Lower bounds from spin-reflection positivity for a 16-site piece of the square lattice in the attractive Hubbard model

The sites, with one orbital each, lie on a square grid:

     1
     2   3   4   5   6
 7   8   9  10  11  12
13  14          15  16

The 21 nearest-neighbour bonds are 1–2–3–4–5–6, 7–8–9–10–11–12, 13–14, 15–16, 2–8, 3–9, 4–10, 5–11, 6–12, 7–13, 8–14, 11–15 and 12–16. The Hamiltonian is H = −Σ tᵢⱼhᵢⱼ + U Σ nᵢ↑nᵢ↓, where hᵢⱼ = Σσ (c†ᵢσ cⱼσ + h.c.) hops along a bond. The hopping tᵢⱼ is 0.3 on 7–13 and 13–14, and 1 on the other bonds, with U = −1.

E(N) is the lowest energy of this finite lattice model with N electrons. We certify E(4) and its even neighbours.

Bounds are rounded outwards (lower ones down, upper ones up), unless marked ≈. Differences and percentages come from the printed numbers, and errors marked < are rounded up.

Every multiplet of 4 electrons has a state with two of each spin. Its amplitudes form a 120×120 matrix W, indexed by the up and down occupations a and b. H acts as L(W) = TW + WT + D∘W, where T is the one-body operator for two spinless fermions, ∘ multiplies entries and D(a, b) = −a·b. So D is minus a Gram matrix.

Replacing a Hermitian W by |W| can't raise that term and changes no other, so some lowest state has W₀ ⪰ 0 (Lieb). If W ≻ 0 and L(W) ⪰ eW, then E(4) tr(W₀W) = tr(W₀L(W)) ≥ e tr(W₀W). This matrix form of Barta's bound needs only 120×120 factorizations for 14,400 amplitudes. The one-electron levels are ±2.8895, ±2.3987, ±1.5915, ±1.0704, ±1.0329, ±0.4978, ±0.2891 and 0 (twice). W = 1 has L(W) = 2T − 2, so the lowest two give e ≈ 2×(−5.2882) − 2 = −12.5764. The best determinant found gives −10.92012 and a converged Lanczos vector −10.97297. Errors below are measured from the latter, as shares of the correlation energy between the two, 0.05285.

The matrix exp(−βT) is a number-projected BCS state, and multiplying its entries by exp(−gD), a Gutzwiller factor, keeps it positive. With tr W² = 1 and δ = 10⁻⁷ added to the diagonal, the largest e and the Rayleigh quotient bracket E(4) (a dash is below −100):

β | g = 0 | g = 0.05 | g = 0.1 | g = 0.2 | g = 0.3
0.3 | [−11.62, −6.5] | [−11.64, −6.3] | [−11.67, −6.2] | [−11.71, −5.9] | [−11.76, −5.6]
0.5 | [−11.35, −8.3] | [−11.37, −8.2] | [−11.39, −8.0] | [−11.44, −7.7] | [−11.49, −7.4]
0.7 | [−14.8, −9.4] | [−11.22, −9.3] | [−11.24, −9.2] | [−11.28, −8.9] | [−11.32, −8.7]
1.5 | [–, −10.75] | [−29, −10.75] | [−12.8, −10.75] | [−11.062, −10.70] | [−11.09, −10.60]
3 | [–, −10.919] | [−39, −10.941] | [−25, −10.955] | [−17.5, −10.955] | [−15.2, −10.912]
10 | [–, −10.914] | [–, −10.937] | [–, −10.953] | [–, −10.958] | [–, −10.922]

The best lower bound here, at β = 1.5 and g = 0.2, errs by 168%, and the best upper bound, at β = 10 and g = 0.2, by 28%. The latter state's own lower bound is worse than that of W = 1. Lanczos vectors grown from W = 1 needn't be positive, so δ is tuned for their lower bounds.

steps | least eigenvalue of W | δ | E(4) ≥ | error | E(4) ≤ | error
4 | −0.06 | 0.1 | −11.40 | 808% | −9.200 | >1000%
8 | −0.02 | 0.1 | −11.13 | 297% | −10.914 | 112%
12 | −0.001 | 0.03 | −11.022 | 93% | −10.97216 | 1.5%
16 | −4×10⁻⁵ | 0.003 | −10.986 | 25% | −10.97296 | 0.019%
24 | −3×10⁻⁷ | 3×10⁻⁴ | −10.97362 | 1.2% | −10.97297 | <0.02%

After 61 Lanczos steps, W's eigenvalues begin 0.993, 0.062, 0.047, 0.044 and 0.042, and two of the 120 are below 10⁻⁷. With δ = 10⁻⁷ it proves −10.97298 ≤ E(4) ≤ −10.97297, in 0.06 s. Other sectors go the same way.

N | size of W | free electrons | E(N) ≥ | E(N) ≤ | E(N) − E(N − 2)
2 | 16 | −5.7790 | −5.9038 | −5.9037 | –
4 | 120 | −10.5764 | −10.9730 | −10.9729 | [−5.0693, −5.0691]
6 | 560 | −13.7594 | −14.5800 | −14.5799 | [−3.6071, −3.6069]

So at N = 4 the next pair costs 1.4620 to 1.4624 more than the last, against 1.6144 for free electrons.